⁶⁵Ga in the p3/2–f5/2–p1/2 shell model with a contact force, spin 1/2

⁶⁵Ga is modelled as three protons and six neutrons outside an inert ⁵⁶Ni core, in the finite basis of the orbits 1p3/2, 0f5/2 and 1p1/2 at ε = 0, 0.8 and 1.1 MeV. They interact only through the contact force −C b³ δ(r₁ − r₂), for oscillator orbitals of length b, with C = 70 MeV for pairs of isospin 0 and 50 MeV for isospin 1. Bound E, the lowest of the 1,845 levels with spin I = 1/2.

Bounds are rounded outwards (lower ones down, upper ones up). Gaps come from the printed numbers, and each set of other percentages is rounded to sum to 100%, counting any unlisted rest.

Diagonal elements of the interaction V, in MeV:
p3/2–p3/2, J = 0…3: −1.80, −1.51, −0.36, −1.51
p3/2–f5/2, J = 1…4: −1.73, −0.68, −0.36, −0.68 (T = 0) and 0, −0.12, 0, −0.39 (T = 1)
p3/2–p1/2, J = 1, 2: −2.52, −1.51 (T = 0) and 0, −0.72 (T = 1)
f5/2–f5/2, J = 0…5: −1.82, −1.39, −0.42, −0.78, −0.17, −1.22
f5/2–p1/2, J = 2, 3: −0.38, −0.96 (T = 0) and −0.41, 0 (T = 1)
p1/2–p1/2, J = 0, 1: −0.90, −1.26
Between J = 0 pairs in p3/2, f5/2, p1/2, V ≈ [−1.80, −0.84, −1.27; −0.84, −1.82, −0.59; −1.27, −0.59, −0.90].

Average over all determinants of protons (p3/2)³, neutrons (p3/2)⁴ (f5/2)². Pair counts times means of the unrounded V, isospin 0 then 1, are 7.5·(−1.513) + 13.5·(−0.600) for p3/2–p3/2, 3·(−0.719) + 11·(−0.171) for p3/2–f5/2 and 1·(−0.365) for f5/2–f5/2. With Σε = 1.6, this centroid, taken without regard to spin, is −22.25.

H is the sum over 36 pairs of V + (ε₁ + ε₂)/8, whose lowest eigenvalues, with their (J, T), are at least −3.897 (1, 0), −3.260 (0, 1), −2.189 (1, 0) and −1.571 (3, 0). So E ≥ 36·(−3.897) ≥ −140.30. By Sasaki's bound one pair state holds at most (9 − 1)/2 = 4 pairs, so filling the multiplets gives E ≥ 12·(−3.897) + 12·(−3.260) + 12·(−2.189) ≥ −112.16.

Minimizing ⟨H⟩ over two-body density matrices that obey necessary conditions gives a lower bound. Coupled to good angular momentum, the matrix has 63 entries, with ⟨I²⟩ = 3/4 and ⟨T²⟩ ≥ 15/4. D, Q and G require ⟨O†O⟩ ≥ 0 for O = aa, a†a† and a†a, and T1 and T2 require ⟨O†O + OO†⟩ ≥ 0 for a†a†a† and a†a†a, in blocks labelled by the rank and isospin of O. Where a row's optimum clearly violates a block not yet imposed, one is named. The last row gives up isospin averaging, to fix exactly Z = 3 valence protons.
conditions | blocks, largest size | E ≥ | gap | violated eigenvalue | time
D | 10, 5 | −91.61 | 861% | G(1, 0): −4.2 | 20 ms
DQ | 20, 5 | −91.24 | 856% | G(1, 0): −3.5 | 40 ms
DG | 22, 8 | −35.94 | 90% | Q(1, 0): −0.025 | 60 ms
DQG | 32, 8 | −35.93 | 89% | T2(3/2, 1/2): −0.20 | 80 ms
+T1 | 45, 22 | −35.64 | 85% | T2(1/2, 1/2): −0.13 | 0.2 s
+T2 | 60, 66 | −33.76 | 59% | – | 0.9 s
+sharp Z | 64, 130 | −31.22 | 24% | – | 14 s
From above, diagonalization (23,558 states, 4 s) gives −29.47. So −31.22 ≤ E ≤ −29.47 MeV, with the lower bound from the +sharp Z row, whose own certificate isn't printed. Gaps to that upper bound are shares of 7.22 MeV, the trial state's gain below the centroid.

In the trial state, the DQG certificate's squares make up its gap of 6.46 MeV (G 89%, D 11%, Q under 1%). Of its 12 G blocks, these matter most. Listed, from unrounded values, are the lowest eigenvalue at the DQ optimum, the MeV lost if the block is dropped, its squares' value in the trial state, and the main transitions in its leading square.
block | eigenvalue | loss | value | transitions
(1, 0) | −3.49 | 6.2 | 1.23 | 63% f5/2→f5/2, 22% p3/2→p3/2, 11% p1/2→p1/2
(1, 1) | −1.12 | 3.2 | 2.78 | 31% p3/2→p3/2, 28% p1/2→p3/2, 23% p3/2→p1/2
(2, 0) | −3.33 | 1.7 | 0.47 | 48% f5/2→p1/2, 31% f5/2→p3/2, 13% p1/2→f5/2
(3, 0) | −3.18 | 1.4 | 0.09 | 76% f5/2→f5/2, 18% f5/2→p1/2
(4, 0) | −0.98 | 0.45 | 0.36 | 84% f5/2→p3/2, 15% p3/2→f5/2
(2, 1) | −0.80 | 0.41 | 0.80 | 26% f5/2→f5/2, 24% f5/2→p1/2, 20% p1/2→p3/2

The orbits' occupations (uncertified), and the number of pairs in the fullest J = 0 isotriplet:
optimum | p3/2 | f5/2 | p1/2 | pairs
DQ | 3.66 | 3.33 | 2.00 | 25.50
DQG | 5.09 | 1.61 | 2.30 | 2.22
+T1 | 4.86 | 2.02 | 2.11 | 2.25
+T2 | 5.80 | 0.88 | 2.32 | 2.45
diagonalization | 5.70 | 0.66 | 2.64 | 2.45

With ⟨H⟩ ≤ −29.47 added, the last rung proves that the lowest state has, on average, 3.89 to 6.84 nucleons in p3/2, 0.06 to 3.21 in f5/2 and 0.62 to 3.50 in p1/2. So p3/2 holds at least 0.16 fewer than the 7 of simple filling.